Deep tunnelling of CD₃ in methylcyclopropane

The CD₃ group of methylcyclopropane (SMILES CC1CC1) turns about its C–C bond. In cm⁻¹, on 2π-periodic functions,

H = −3.14 d²/dφ² + V, V = 1005(1 − cos 3φ)/2 + 3(1 − cos 6φ)/2.

V was fitted to MP2/def2-TZVP energies along a relaxed scan, and F = 3.14 comes from the reduced moment of inertia; the rounded numbers define H.

The ground state, of energy E₀, has period 2π/3. The lowest level whose state gains a phase exp(2πi/3) over that angle lies higher by δ. Bound δ without subtracting two energies. All claims are about this model, not about experiment.

Bounds on E₀, δ and the integrals M and R are rounded outwards (lower ones down, upper ones up), but the tabulated q± and ψ± to the nearest. Ratios, percentages and bounds on δ come from the printed numbers.

Put θ = 3φ, let ψ be the ground state, and write M = ∫ψ² dθ and R = ∫ψ⁻² dθ over one period. Write the other state as fψ, with f(θ + 2π) = exp(2πi/3)f(θ). Then δ = min 28.26∫ψ²|f′|²/∫ψ²|f|². Over any period f changes by √3|f|, so by Cauchy–Schwarz 3|f|² ≤ R∫ψ²|f′|², and δ ≥ 84.78/(MR). Since 4·3 < 1005, V rises all the way from θ = 0 to π, and ψ falls. Now try f = 1 + (exp(2πi/3) − 1)t, with t(θ) = R⁻¹∫₀^θ ψ⁻². It has |f|² = 1 − 3t(1 − t), and ψ²t ≤ θ/R up to π, so ∫ψ²|f|² ≥ M − 3π²/R and δ ≤ 84.78/(MR − 3π²).

A rough E₀ is enough. With c = cos θ, exp(2.87c) has local energy 272.7252 − 421.3938c + 229.7748c² ≥ 79.5, which is Barta's lower bound. The state cos^12(θ/2) has ⟨c⟩ = 12/13 and energy 28.26·12²/92 + 1005/26 + 3·25/(13·14) ≈ 44.23 + 38.65 + 0.41. So 79.5 ≤ E₀ ≤ 83.3.

Start at the barrier top with ψ = 1, ψ′ = 0, and follow ψ″ = qψ, q = (V − E₀)/28.26, into the well. By Sturm's comparison a larger q makes ψ larger. On 8 steps of 22.5°, use q₊ = (max V − 79.5)/28.26 or q₋ = (min V − 83.3)/28.26, with values of ψ± at each step's end:

θ | V | q₋ | q₊ | ψ₋ | ψ₊
180° to 157.5° | 1005.0 to 967.2 | 31.28 | 32.75 | 4.55 | 4.78
157.5° to 135° | 967.2 to 859.3 | 27.46 | 31.41 | 36.4 | 43.2
135° to 112.5° | 859.3 to 697.4 | 21.73 | 27.59 | 241 | 351
112.5° to 90° | 697.4 to 505.5 | 14.94 | 21.86 | 1210 | 2340
90° to 67.5° | 505.5 to 312.8 | 8.120 | 15.07 | 4300 | 11800
67.5° to 45° | 312.8 to 148.7 | 2.313 | 8.254 | 10400 | 42400
45° to 22.5° | 148.7 to 38.7 | −1.579 | 2.448 | 16400 | 103000
22.5° to 0° | 38.7 to 0.0 | −2.948 | −1.444 | held | 165000

The first entries are cosh(5.593π/8) and cosh(5.723π/8). ψ₋ is held constant from the step on which it would turn down, since the true ψ keeps rising. Integrating exactly, M ≤ 2∫ψ₊² ≤ 1.97×10¹⁰ and R ≤ 2∫ψ₋⁻² ≤ 0.3580, which already proves δ ≥ 1.20×10⁻⁸ cm⁻¹. The table refines the steps, and its starred rows use 82.899 ≤ E₀ ≤ 82.9, from 13 plane waves and a Schur complement.

steps | M | R | δ | upper/lower | time
8 | [4.06×10⁸, 1.97×10¹⁰] | [0.3495, 0.3580] | [1.20×10⁻⁸, 5.98×10⁻⁷] | 50 | 1 ms
20 | [1.39×10⁹, 6.89×10⁹] | [0.3498, 0.3522] | [3.49×10⁻⁸, 1.75×10⁻⁷] | 5.0 | 2 ms
100 | [2.56×10⁹, 3.84×10⁹] | [0.35009, 0.35109] | [6.28×10⁻⁸, 9.46×10⁻⁸] | 1.51 | 10 ms
500 | [2.89×10⁹, 3.41×10⁹] | [0.35018, 0.35097] | [7.08×10⁻⁸, 8.38×10⁻⁸] | 1.18 | 40 ms
2500 | [2.96×10⁹, 3.33×10⁹] | [0.35020, 0.35095] | [7.25×10⁻⁸, 8.18×10⁻⁸] | 1.13 | 200 ms
2500* | [2.999×10⁹, 3.036×10⁹] | [0.350855, 0.350867] | [7.958×10⁻⁸, 8.058×10⁻⁸] | 1.013 | 200 ms
20000* | [3.0151×10⁹, 3.0197×10⁹] | [0.3508603, 0.3508619] | [8.001×10⁻⁸, 8.015×10⁻⁸] | 1.0017 | 1.3 s

At 2500 steps the rough E₀ accounts for 89% of ln(upper/lower). In the end E₀ is known to 0.001 cm⁻¹ and δ to 1.4×10⁻¹⁰, or 0.17% of itself; subtraction would need both levels to 12 digits (uncertified, it gives 8.0080×10⁻⁸). Half a tunnelling period of the CD₃ group in methylcyclopropane is about 0.00021 s. Mathieu's deep-well formula 169.56·√(2/π)·s^(3/4)·exp(−4√s), with s = 1005/28.26 ≈ 35.5626 and the term 3(1 − cos 6φ)/2 ignored, gives 8.61×10⁻⁸, or 1.08 times the lower bound.

Gaps and ratios use the printed bounds unless stated. Intermediate decimals and uncertified values are each rounded from full precision. The final bounds are the row with 20000 steps, and the worked staircase is the first row.